Sums of squares for the gap of a 6-state chain with a matrix-product ground state

On an infinite chain with the states |0⟩, |1⟩, |2⟩, |3⟩, |4⟩, |5⟩, Ω has amplitudes ⋯A(s₁)A(s₂)⋯, where
A(0) = [[1,0,0], [0,2,0], [0,0,2]]
A(1) = [[0,0,1], [0,0,0], [0,0,0]]
A(2) = [[0,2,0], [0,0,1], [0,0,0]]
A(3) = [[0,0,0], [0,0,0], [1,0,0]]
A(4) = [[0,0,0], [2,0,0], [0,1,0]]
A(5) = [[0,0,0], [1,0,0], [0,1,0]]
In H = Σhᵢ, each h = 2P₁ + 3P₂ + 3P₃ + P₄ + P₅ + P₆ acts on 2 adjacent sites. The P's project on the spans of these vectors:
P₁: |11⟩; |12⟩; |21⟩; |33⟩; |34⟩; |35⟩; |43⟩; |53⟩
P₂: 2|13⟩ − |24⟩ + |25⟩; |31⟩ + |42⟩ − 2|52⟩; |00⟩ − |13⟩ − 2|31⟩ − 2|52⟩; 2|13⟩ + |24⟩ − 3|25⟩ + |42⟩ − |52⟩
P₃: |10⟩ − |22⟩; 2|01⟩ − |10⟩
P₄: |14⟩ − |15⟩; |02⟩ + |14⟩ + |15⟩ − |20⟩; |02⟩ − |14⟩ − |15⟩ − |41⟩; |41⟩ − 2|51⟩
P₅: |03⟩ − |44⟩; |03⟩ − |54⟩; |30⟩ − |45⟩; |30⟩ − |55⟩; |03⟩ − |45⟩ − |55⟩
P₆: |05⟩ − |40⟩; |05⟩ − |23⟩ − |50⟩; |23⟩ + |32⟩ − |50⟩; |04⟩ − |05⟩ + |32⟩ − |40⟩
Bound the bulk gap Δ.

All bounds are rounded outwards (lower ones down, upper ones up). The factor after “at least” comes from the printed bounds, and is rounded down.

The entries of A(s₁)A(s₂) give the 2-site states that occur in Ω:
(1,1): |00⟩ + |13⟩ + 4|24⟩ + 2|25⟩
(1,2): 2|02⟩ + |14⟩ + |15⟩ + 4|20⟩
(1,3): |01⟩ + 2|10⟩ + 2|22⟩
(2,1): 4|04⟩ + 2|05⟩ + |23⟩ + 2|40⟩ + |50⟩
(2,2): 4|00⟩ + |24⟩ + |25⟩ + 4|42⟩ + 2|52⟩
(2,3): 2|02⟩ + 2|20⟩ + 2|41⟩ + |51⟩
(3,1): 2|03⟩ + |30⟩ + 2|44⟩ + |45⟩ + 2|54⟩ + |55⟩
(3,2): 2|04⟩ + 2|05⟩ + 2|32⟩ + 2|40⟩ + 2|50⟩
(3,3): 4|00⟩ + |31⟩ + |42⟩ + |52⟩
They span 9 of 36 dimensions. Products of length 2 span all 3×3 matrices and 3 sites have exactly 9 zero-energy states. So on any longer stretch those differ only by their end indices, and Ω is the infinite chain's only one.

The transfer map E(X) = ΣA(s)XA(s)ᵀ is [[1,4,1], [5,4,1], [1,2,4]] on X₁₁,X₂₂,X₃₃, [[2,2], [3,4]] on X₁₂,X₂₃ (likewise transposed) and 2 on X₁₃ (likewise transposed). From (x − 2)²(x − 8)(x² − x − 7)(x² − 6x + 2)² = 0 its top eigenvalue is λ = 8, with left eigenvector L = diag(7, 9, 4) and right R = diag(2, 3, 2). The next in modulus is 5.646, so the correlation length is 2.87.

One site has density matrix [[77,0,0,0,0,0], [0,7,0,0,0,0], [0,0,51,0,0,0], [0,0,0,4,0,0], [0,0,0,0,42,24], [0,0,0,0,24,15]]/196. A single mode Σₓe^(ikx)(Oₓ − ⟨O⟩)Ω is orthogonal to Ω, so Δ is at most its energy f/S, where f and S are the Fourier sums over all x of ⟨O₀†HOₓ⟩ and of the connected Cₓ = ⟨O₀†Oₓ⟩. Cₓ and S come from unrounded values. The 9 best distinct bounds from the |s⟩⟨t|, with k the best multiple of π/2 or π/3 for each O:
O | ⟨O⟩ | C₀, C₁, C₂ | f | k | S | Δ ≤
|0⟩⟨1| | 0 | 1/28, 1/112, 1/448 | 0.0358 + 0.00623 cos k | 0 | 5/84 | 0.707
|0⟩⟨2| | 0 | 51/196, 15/196, 173/3136 | 0.235 + 0.00338 cos k | 0 | 0.789 | 0.303
|0⟩⟨4| | 0 | 3/14, 3/49, 9/224 | 0.2559 + 0.01007 cos k | 0 | 179/294 | 0.437
|0⟩⟨5| | 0 | 15/196, 3/112, 33/1568 | 0.0854 + 0.00237 cos k | 0 | 23/84 | 0.321
|2⟩⟨0| | 0 | 11/28, 15/196, 173/3136 | 0.5917 + 0.1308 cos k | 0 | 0.9212 | 0.785
|2⟩⟨1| | 0 | 1/28, 0, 3/896 | 0.0273 − (3/497) cos k | 0 | 5/84 | 0.358
|2⟩⟨2| | 51/196 | 0.192, −0.0498, 0.0139 | 0.2175 − 0.003265 cos k | π | 37/112 | 0.669
|4⟩⟨0| | 0 | 11/28, 3/49, 9/224 | 0.49645 − 0.014538 cos k | 0 | 463/588 | 0.613
|4⟩⟨3| | 0 | 1/49, 0, 1/784 | 0.0233 − (6/2401) cos k | 0 | 13/441 | 0.706
Optimizing a plane wave of one tensor B that replaces the A's on 1, 2 sites (45, 270 parameters, 0.3 s) gives Δ ≤ 0.0373, 0.0311 at k = 0.

Lower bounds. Let εₘ be the least nonzero level of m consecutive terms with open ends. Terms more than 1 apart commute, so their products are ≥ 0, and ‖h‖ ≤ 3. Squaring the block and adding its translates, as Knabe did, then gives Δ ≥ (mεₘ − 3)/(m − 1), which no length below makes positive. More flexibly, a semidefinite program makes Σᵢⱼhᵢhⱼ/(m − |i − j|) − γΣhᵢ/m + Y⊗1 − 1⊗Y ≥ 0 on the block, where Y acts on the excited states of m − 1 terms, within each class of strings that they connect. Over all translates Y cancels and only distant products are missing, so H² ≥ γH and Δ ≥ γ.
m | largest matrix | εₘ ≥ | unknowns in Y | γ | seconds
2 | 36 | 0.1166 | 56 | fails (≈ −0.94) | 0.1
3 | 184 | 0.0955 | 2525 | fails (≈ −0.027) | 8

So Δ ≤ 0.0311, and none of these lower bounds is positive. The level ε₃ exceeds Δ by a factor of at least 3.0. A ring of 5 sites has gap 0.0341 (uncertified), but these bounds are for the infinite chain.